Two spin-½ fermions in a quartic double well, in one dimension

Two spin-½ fermions (ħ = m = 1) move in the continuum on the whole line, in the potential v(x) = 0.05x⁴ − 0.4x². They have the Rydberg-dressed repulsion w(r) = 0.5/[1 + r⁶]. E is the lowest singlet, and E′ the lowest triplet.

Bounds, including those on v and orbital energies, are rounded outwards (lower ones down, upper ones up). Gaps come from the printed numbers.

Cutting the line at ±5 with Neumann conditions can only lower E, and v ≥ 21.250 outside. With one or two particles out there, their repulsion dropped and the rest bounded as below, the energy is at least −0.311 + 21.250 = 20.939 or 2 × 21.250 = 42.500. So a lower bound for |x| < 5 holds on the whole line, up to 20.939.

Inside the cuts, orbitals 1 to 4 have energies of at least −0.3105, −0.1734, 0.5416, 1.2003. Dropping w gives E ≥ −2 × 0.3105 = −0.6210.

A preliminary trial state gives E ≤ −0.52. Bazley's inequality w ≥ P[P(w + c)⁻¹P]⁻¹P − c holds for any projection P and shift c > 0. If P keeps the orbital products with energy under the cutoff −0.52 + c, all others stay at or above −0.52, and a finite matrix gives the bound. For the orbitals (1,1) alone, ⟨w⟩ ≈ 0.174 would become 1/24.58 − 0.02 ≈ 0.021 at c = 0.02. The cutoff −0.5 keeps one singlet and gives −0.601. The final trial state's main configurations in the first eight orbitals have these uncertified weights.
orbitals | energy | in that matrix's lowest state | in the final trial state
(1,1) | −2 × 0.3105 = −0.6210 | 1.0000 | 0.8383
(2,2) | −2 × 0.1734 = −0.3468 | left out | 0.1580
(1,3) | −0.3105 + 0.5416 = 0.2311 | left out | 0.0021
(3,3) | 2 × 0.5416 = 1.0832 | left out | 0.0011
(2,4) | −0.1734 + 1.2003 = 1.0269 | left out | 0.0003
all others | – | under 0.0005 | 0.0002

Rayleigh–Ritz with walls at ±5 gives upper bounds, and gaps are relative to w's effect, 0.0993.
c | cutoff | Neumann states | lower | upper | gap | time
0.02 | −0.5 | 1 | −0.61 | −0.44 | 171% | 20 ms
0.7 | 0.18 | 3 | −0.527 | −0.516 | 11% | 20 ms
3 | 2.48 | 12 | −0.52192 | −0.52153 | 0.39% | 20 ms
7 | 6.48 | 32 | −0.521794 | −0.521743 | 0.051% | 30 ms
15 | 14.48 | 81 | −0.521770 | −0.521750 | 0.020% | 30 ms
At the fixed cutoff 6.48, c = 0.35 gives −0.522285, c = 3.5 gives −0.521837, c = 7 gives −0.521794 and c = 7.7 gives only the omitted states' 6.48 − 7.7 = −1.22. Altogether −0.521770 ≤ E ≤ −0.521750.

The same method encloses the other state.
state | bound without w (inside the cuts) | main orbitals and weight | lower | upper | minus E
lowest triplet | −0.4839 | (1,2), over 99% | −0.4733647 | −0.4733608 | [0.0483853, 0.0484092]

Other repulsions give:
w | E | E′ − E
0.05/[1 + r⁶] | [−0.60456, −0.60455] | [0.12185, 0.12187]
0.125/[1 + r⁶] | [−0.58346, −0.58345] | [0.10243, 0.10245]
0.25/[1 + r⁶] | [−0.55622, −0.55621] | [0.07787, 0.07790]
0.75/[1 + r⁶] | [−0.50153, −0.50152] | [0.03266, 0.03268]